The best order of 4 unequal inverse-square repellers in a linear harmonic trap

4 classical particles move on the x axis: 1 of kind A (charge q = 1, trap energy 0.5x² + 0.1x), 2 of kind B (charge q = 2, trap energy x² + 0.2x) and 1 of kind C (charge q = 4, trap energy 2x² − 2x). A pair at distance r adds qq′/r². Find the order in the ground state, and enclose its energy E₀.

Bounds, including the cost of other orders, are rounded outwards (lower ones down, upper ones up), and the closest rival's energy down and its slack up. Percentages come from the printed bounds.

In a fixed order each pair energy is convex in x′ − x, so it lies above its tangent at trial positions, a constant force 2qq′/r³. The particles then decouple. With G the net force on one from the others and the linear term, minimizing kx²/2 − Gx, where k = q, gives E ≥ E_trial − Σ (kx − G)²/(2k) for that whole order. Take ABBC at −2.5, −1.3, 0, 1.6. For each later particle, a row gives the distance, the pair energy and the force on that particle.
A₁ | 1.2, 1.389, 2.315 | 2.5, 0.32, 0.256 | 4.1, 0.238, 0.116
B₂ | 1.3, 2.367, 3.641 | 2.9, 0.951, 0.656
B₃ | 1.6, 3.125, 3.906
particle | G | kx | slack
A₁ | −2.787 | −2.5 | 0.041
B₂ | −2.182 | −2.6 | 0.044
B₃ | −0.209 | 0 | 0.011
C₄ | 6.678 | 6.4 | 0.0097
The rows' pair energies sum to 1.947 + 3.318 + 3.125, and the trap adds 6.225. The minimum for ABBC is therefore in [14.50, 14.62].

trial for ABBC | lower | upper | gap/E₀
equal spacing 1.4 from −2.6, matched to the equilibrium | 11.2 | 15.0 | 26%
equilibrium rounded to 0.1 | 14.50 | 14.62 | 0.82%
equilibrium rounded to 0.01 | 14.6003 | 14.6037 | 0.023%
equilibrium rounded to 0.001 | 14.6033817 | 14.6033850 | 2.3×10⁻⁵%

The closest rival, BBAC, taken at −2.06, −0.72, 0.33, 1.68, has the unbalanced forces −0.004, −0.048, 0.067, −0.005, so it can't go below its energy less its slack, 15.125 − 0.003 = 15.122. Certifying all 12 orders at their equilibria, in interval arithmetic, took 0.01 s.
rank | order | spacings | E, at least
1 | ABBC | 1.25, 1.29, 1.62 | 14.6033842
2 | BBAC | 1.34, 1.05, 1.35 | 15.125
3 | BABC | 1.11, 1.05, 1.60 | 15.142
4 | BBCA | 1.38, 1.60, 1.49 | 15.349
5 | ABCB | 1.28, 1.62, 1.58 | 16.35
6 | BACB | 1.15, 1.36, 1.57 | 16.78
7 | BCBA | 1.73, 1.47, 1.21 | 17.72
8 | BCAB | 1.72, 1.23, 1.08 | 18.28
9 | ACBB | 1.61, 1.43, 1.30 | 19.17
10 | CBBA | 1.42, 1.20, 1.20 | 21.27
11 | CBAB | 1.41, 0.99, 1.05 | 21.92
12 | CABB | 1.18, 0.97, 1.27 | 22.03
The first equilibrium's energy is at most 14.6033843. So 14.6033842 ≤ E₀ ≤ 14.6033843, and the ground state is ABBC. Any other order costs at least 0.52 more, about 3.6% of E₀.